Delsarte–Yudin bounds for 55 particles on the sphere S⁴ with the inverse-cube repulsion 1/r³

N = 55 classical particles lie on the unit sphere in ℝ⁵, and r is the chord between two. The energy E sums 1/r³ over all 1485 pairs, and E₀ is its minimum.

Bounds are rounded outwards (lower ones down, upper ones up). Gaps come from the printed bounds.

With t = x·y = 1 − r²/2, a pair has f(t) = 1/(2 − 2t)^(3/2). The zonal polynomials of S⁴ are P₁ = t, P₂ = (5t² − 1)/4, P₃ = (7t³ − 3t)/4, P₄ = (21t⁴ − 14t² + 1)/8, P₅ = (33t⁵ − 30t³ + 5t)/8, P₆ = (429t⁶ − 495t⁴ + 135t² − 5)/64, … By the addition theorem, each structure factor S_k = 1 + (2/55) Σ_pairs P_k(t) is a sum of squares. For h = Σ c_k P_k,
E = 1512.5 c₀ − 27.5 h(1) + Σ_pairs (f − h) + 27.5 Σ_(k≥1) c_k S_k,
so E₀ ≥ 1512.5 c₀ − 27.5 h(1) if h ≤ f and c₁, c₂, … ≥ 0.

Where should h touch f? The uniform moments are ⟨t^j⟩ = 0, 1/5, 0, 3/35, 0, 1/21, 0, … If S₁ to S_m vanished, a particle's 54 partners would have Σ t^j = 55⟨t^j⟩ − 1 = −1, 10, −1, 26/7, −1, 34/21, −1, … up to j = m. Rule m, the Gauss or Radau quadrature for these sums, puts w partners at each root t of a polynomial. As f's derivatives are nonnegative, its Hermite interpolant there is an h ≤ f. Each has c_k ≥ 0, and proves E₀ ≥ 27.5 Σ w f. The last column is the rule's own 1 + Σ w P_(m+1)(t), which no real configuration can make negative. All entries are calculated from the unrounded t and w.
m | polynomial | t (w) | f(t) | lower bound | S_(m+1)
1 | 54t + 1 | −0.019 (54) | 0.3440 | 510 | −12
2 | (t + 1)(53t − 9) | −1 (8.69), 0.170 (45.31) | 0.1250, 0.4674 | 612 | −13
3 | 49t² + 4t − 9 | −0.471 (25.6), 0.390 (28.4) | 0.1981, 0.7415 | 718.5 | −4.7
4 | (t + 1)(63t² − 10t − 9) | −1 (2.41), −0.307 (29.28), 0.466 (22.32) | 0.1250, 0.2367, 0.9049 | 754.1 | −4.1
5 | 49t³ + 14t² − 17t − 2 | −0.699 (10.11), −0.111 (26.67), 0.524 (17.22) | 0.1597, 0.3017, 1.078 | 776.21 | −0.57
6 | (t + 1)(105t³ + 21t² − 35t − 3) | −1 (0.42), −0.647 (11.26), −0.083 (25.65), 0.530 (16.67) | 0.1250, 0.1673, 0.3136, 1.098 | 777.91 | 2.7
At m = 7, 21t⁴ + 84t³ + 14t² − 28t − 3 has a root outside (−1, 1). Rule 6 has S₈ = 3.9, S₉ = −1.5, S₁₀ = 0.088, S₁₁ = 1.3, S₁₂ = 1.5.

For an explicit h of degree 5, round the nodes to −0.7, −0.7, −0.1, −0.1, 0.5, 0.5 (doubled where h is tangent). Calculated unrounded and shown to 5 decimals, f's divided differences are
order 0: 0.15951, 0.15951, 0.30645, 0.30645, 1, 1
order 1: 0.14074, 0.24491, 0.41789, 1.15591, 3
order 2: 0.17362, 0.2883, 1.23003, 3.07348
order 3: 0.19114, 0.78477, 3.07243
order 4: 0.49469, 1.90638
order 5: 1.17641
h = 0.15951 + 0.14074(t + 0.7) + 0.17362(t + 0.7)² + 0.19114(t + 0.7)²(t + 0.1) + 0.49469(t + 0.7)²(t + 0.1)² + 1.17641(t + 0.7)²(t + 0.1)²(t − 0.5)
= 0.35201 + 0.49952t + 0.51915t² + 0.95912t³ + 1.78874t⁴ + 1.17641t⁵
= 0.60916 + 1.19066 P₁ + 1.36931 P₂ + 1.15919 P₃ + 0.68142 P₄ + 0.28519 P₅.
Here f − h = (t + 0.7)²(t + 0.1)²(t − 0.5)² f⁽⁶⁾(ξ)/720 ≥ 0, h(1) = 5.2949 and E₀ ≥ 775.7.

Rule 6 violates S₉ ≥ 0. Linear programs go further, with h ≤ f proved in interval arithmetic.
degree | k > 6 held at S_k ≈ 0 | nearest shells t (w) with w ≥ 0.01, uncertified | lower bound | next S_k ≤ −0.002 (k ≤ 22) | seconds
9 | 9 | −0.562 (9.57), −0.069 (24.59), 0.532 (16.51) | 778.23 | S₁₀ = −0.96 | 0.07
10 | 9, 10 | −0.396 (8.23), −0.044 (22.01), 0.533 (16.32) | 778.54 | S₁₇ = −0.075 | 0.07
17 | 9, 10, 17 | −0.385 (7.72), −0.043 (21.88), 0.533 (16.31) | 778.54 | – | 0.1

The best of 1000 numerical descents has, numerically, 17 kinds of site, with t from −0.925 to 0.632. Its verified energy gives 778.54 ≤ E₀ ≤ 782.95. Random positions average 1485.0, so the correlation energy (the amount that the upper bound saves) is 702.1. Relative to the correlation energy, the gap is 39% at degree 1, 24% at 2, 9.2% at 3, 4.1% at 4, 0.96% at 5, 0.72% at 6, 0.67% at 9, 0.63% at 10 and 0.63% at 17.

Of the remaining gap of 4.41, Σ (f − h) supplies 47.0% (all shares are uncertified, and from unrounded values). Here the trial's pairs are assigned to the relaxed optimum's nearest shell in t:
r | partners, relaxed | partners, trial | share of gap
0.966 | 16.3 | 16.11 | 36.4%
1.445 | 21.9 | 21.16 | 9.7%
1.664 | 7.72 | 8.18 | 0.2%
1.736 | 0.71 | 0.98 | under 0.1%
1.861 | 7.28 | 7.38 | 0.4%
1.998 | 0.092 | 0.18 | 0.3%
The S_k supply 53.0%, with 3.0% from those that the next table leaves out. Forbidding P_k at degree 17 adds the last column to the relative gap. A 0 means zero within the solvers' tolerance.
k | c_k | relaxed S_k | trial S_k | share of gap | loss
1 | 1.26 | 0 | 2.5×10⁻⁶ | under 0.1% | 73%
2 | 1.52 | 0 | 0.0017 | 1.6% | 34%
4 | 0.920 | 0 | 0.0067 | 3.9% | 8.0%
5 | 0.447 | 0 | 0.023 | 6.6% | 2.9%
6 | 0.122 | 0 | 0.35 | 26.9% | 0.056%
7 | 0 | 3.1 | 3.0 | 0% | 0
8 | 0 | 2.5 | 1.7 | 0% | 0
9 | 0.0171 | 0 | 0.33 | 3.5% | 0.080%
10 | 0.0159 | 0 | 0.75 | 7.5% | 0.044%

No slack term can exceed the gap, so a ground state has every r ≥ 0.49 (by interval bounds on the last f − h; the trial's least is 0.858) and S₁ ≤ 4.41/(27.5c₁) ≤ 0.13, or |Σx| ≤ 2.7.